H₄³⁺ as a zigzag, lowest π state: a lower bound from the local energy of a combination of Slater functions

An electron moves around these fixed nuclei, with positions (x, y, z) in bohr:
  1: charge 1 at (3.5, 1.2, 0)
  2: charge 1 at (1.4, −0.7, 0)
  3: charge 1 at (−1.4, 0.7, 0)
  4: charge 1 at (−3.5, −1.2, 0)
E is the lowest level that is odd in z. In atomic units, without the constant repulsion between the nuclei, H = −∇²/2 + V, where V is the sum over the nuclei of −(charge)/(distance from the nucleus). The lowest such state is χ = z times a positive function, as it has no nodes beyond those that its symmetry forces. Since ∇²χ = 0, ∇²(χf) = χΔf, where Δf = ∇²f + 2∇χ·∇f/χ.
A variational calculation with many Gaussians gives E ≈ −0.8535 (computed). The task is to prove a lower bound without a basis set.

Terms that are alike share a coefficient, and are written as sums:
  Σ is over all the nuclei
  Σ_B is over nuclei 2 and 3
  Σ_K is over the pairs (1, 2) and (4, 3), 2.8 apart
  Σ_L is over the pair (2, 3), 3.1 apart
Inside a sum, a is the electron's distance from the first nucleus and b from the second. So |∇a| = 1 and Δa = 4/a, and c = ∇a·∇b is the cosine of the angle between the directions to the two nuclei. Also r² = x² + y² + z².

For a positive function P, which may have cusps but no kink across a surface, the local energy of φ = χP is
  W = Hφ/φ = V − ΔP/(2P).
For any state ψ of this symmetry, integration by parts gives ⟨ψ|H − W|ψ⟩ = ∫|∇ψ − ψ∇φ/φ|²/2 ≥ 0, so E ≥ inf W (Barta's inequality). If P is a linear combination of fixed functions, W ≥ a given bound is one linear constraint on the coefficients for each point, so the best bound comes from linear programs, and needs no integrals. Only a few constraints are active. Adding a multiple of f to P changes W at the rate ((V − W)f − Δf/2)/P. The sum of these rates, weighted by the active constraints' Lagrange multipliers, is the rate at which the best bound starts to change, so it gives the coefficient's sign. The exception is an f that outgrows P far away, as a negative coefficient would then make P negative. Limits are for ε → 0⁺. Where W diverges, the constraint is that its leading coefficient is not negative, and the rates are those of that coefficient. The rates use the printed coefficients. Multipliers and optimized values are only computed. The multipliers add up to 1, apart from those where W diverges, and negligible ones are left out. “Proved” means that P > 0 and W ≥ the bound were verified for all configurations by interval arithmetic on boxes, with 1/r as a coordinate far away, and with each pole bounded through its coefficient. Proved bounds are rounded down, and the gaps and their percentages come from the bounds and E as printed.

Far away, W tends to −k²/2 if P falls off as exp(−kr), so the bound can only approach E if k ≤ √(−2E) ≈ 1.31. Start with equal orbitals on all the nuclei, P = Σ(exp(−1.2a)). At a nucleus, W has a pole with coefficient 2.4/P minus the charge. For one nucleus of each kind:
  nucleus 1: P ≈ 1.036, coefficient 1.317
  nucleus 2: P ≈ 1.060, coefficient 1.264
No pole is negative, and E ≥ −1.16 is proved, which leaves a gap of 0.31 to the computed E. W is lowest at (0.9, 1.4, 0), 2.2 from nucleus 2, which is constraint (1).

Each new term comes from a scan of simple ones, with exponents and constants sized from the variational calculation. Every candidate in turn is added, with all the coefficients roughly optimized, and is set aside if that fails or makes them very large. One of the rest is picked by how close its bound comes to the computed E, with a penalty for a long formula. The other candidates shown are sampled afterwards, favouring those that gain, but leaving out any that beat it or nearly tie. Pairs of the candidates shown are tried too, though some may be skipped. A pair is kept only if it looks clearly better than those tried that include the term picked and have no tiny coefficient. These tries are reported only when they are adopted.

Round 1. About 70 candidates are tried for a term βf, including these:
  f = Σ_B(a exp(−4a)), Δf = Σ_B((4/a − 24 + 16a) exp(−4a)).
  f = Σ_K((a + b) exp(−0.6a − 0.6b)), Δf = Σ_K((4/a − 2.4(a + b)/a + 4/b − 2.4(a + b)/b − 2.4(1 + c) + 0.72(1 + c)(a + b)) exp(−0.6a − 0.6b)). It outgrows P far away, so β ≥ 0.
  f = Σ_L((a² − b²) exp(−2a) + (b² − a²) exp(−2b)), Δf = Σ_L((−16a + 8b²/a + 4a² − 4b² + 8bc) exp(−2a) + (8a²/b − 16b − 4a² + 8ac + 4b²) exp(−2b)).
  f = Σ_L(ab exp(−a − b)), Δf = Σ_L((4a/b + 4b/a − 6a − 6b + 2c + 2ab − 2ac − 2bc + 2abc) exp(−a − b)).
  f = Σ_B(a exp(−1.2a)), Δf = Σ_B((4/a − 7.2 + 1.44a) exp(−1.2a)). It outgrows P far away, so β ≥ 0.
With all the coefficients optimized again:
  f | rate at (1) | best β | bound
  Σ_B(a exp(−4a)) | −0.010 | −2.7 | −1.13
  Σ_K((a + b) exp(−0.6a − 0.6b)) | 0.28 | 0.22 | −1.13
  Σ_L((a² − b²) exp(−2a) + (b² − a²) exp(−2b)) | 1.0 | 0.045 | −1.12
  Σ_L(ab exp(−a − b)) | 0.17 | 1.4 | −1.04
  Σ_B(a exp(−1.2a)) | 0.30 | 0.65 | −1.07
Keep Σ_L(ab exp(−a − b)), so that P = Σ(exp(−1.2a)) + β Σ_L(ab exp(−a − b)).
With β = 1.4, E ≥ −1.041 is proved, which leaves a gap of 0.19.
At the optimum, the active constraints are:
  (1) (1, 2, 3), 4.0 from nucleus 1: multiplier 0.9
  (2) (−1.3, −1.9, 0), 2.3 from nucleus 4: multiplier 0.1

Round 2. About 70 candidates are tried for a term γf, including these:
  f = Σ_K(exp(−1.2b)/(10 + a)), Δf = Σ_K((−4.8/(b(10 + a)) + 1.44/(10 + a) − 4/(a(10 + a)²) + 2.4c/(10 + a)² + 2/(10 + a)³) exp(−1.2b)).
  f = Σ_B(exp(−1.2a)/(3 + a)), Δf = Σ_B((−4.8/(a(3 + a)) + 1.44/(3 + a) − 4/(a(3 + a)²) + 2.4/(3 + a)² + 2/(3 + a)³) exp(−1.2a)).
  f = Σ_L(b exp(−1.2a) + a exp(−1.2b)), Δf = Σ_L((4/b − 4.8b/a + 1.44b − 2.4c) exp(−1.2a) + (4/a − 4.8a/b + 1.44a − 2.4c) exp(−1.2b)). It outgrows P far away, so γ ≥ 0.
  f = Σ_K((a + b) exp(−0.6a − 0.6b)). It outgrows P far away, so γ ≥ 0.
With all the coefficients optimized again:
  f | rates at (1), (2) | weighted sum | best γ | bound
  Σ_K(exp(−1.2b)/(10 + a)) | −0.0011, −0.0038 | −0.0014 | −3.7 | −1.035
  Σ_B(exp(−1.2a)/(3 + a)) | −0.0078, −0.017 | −0.0087 | −1.5 | −1.024
  Σ_L(b exp(−1.2a) + a exp(−1.2b)) | 0.19, −0.26 | 0.15 | 0.13 | −1.032
  Σ_K((a + b) exp(−0.6a − 0.6b)) | 0.55, 0.23 | 0.52 | 0.13 | −1.001
Keep Σ_K((a + b) exp(−0.6a − 0.6b)), so that P = Σ(exp(−1.2a)) + β Σ_L(ab exp(−a − b)) + γ Σ_K((a + b) exp(−0.6a − 0.6b)).
With γ = 0.13 and β = 3, E ≥ −1.005 is proved, which leaves a gap of 0.15.
At the optimum, the active constraints are:
  (1) (1.9, 0.8, 0), 1.6 from nuclei 1 and 2: multiplier 0.82
  (2) (0.8, 3.4, 0.3), 3.5 from nuclei 1 and 3: multiplier 0.18

Round 3. So far k = 1.2. Try other values in P = Σ(exp(−ka)) + β Σ_L(ab exp(−a − b)) + γ Σ_K((a + b) exp(−0.5ka − 0.5kb)), optimizing the coefficients for each:
  k = 0.94: −1.043
  k = 1: −1.025
  k = 1.1: −1.005
  k = 1.2: −1.001
  k = 1.3: −0.989
Keep k = 1.3, so that P = Σ(exp(−1.3a)) + β Σ_L(ab exp(−a − b)) + γ Σ_K((a + b) exp(−0.65a − 0.65b)).
With γ = 1 and β = 2.2, E ≥ −0.991 is proved, which leaves a gap of 0.14.
The search went further, but those steps are left out, as each gained little or was not proved.

In all, P = Σ(exp(−1.3a)) + 2.2 Σ_L(ab exp(−a − b)) + Σ_K((a + b) exp(−0.65a − 0.65b))
gives E ≥ −0.991. The gap is 16% of the binding energy, −E.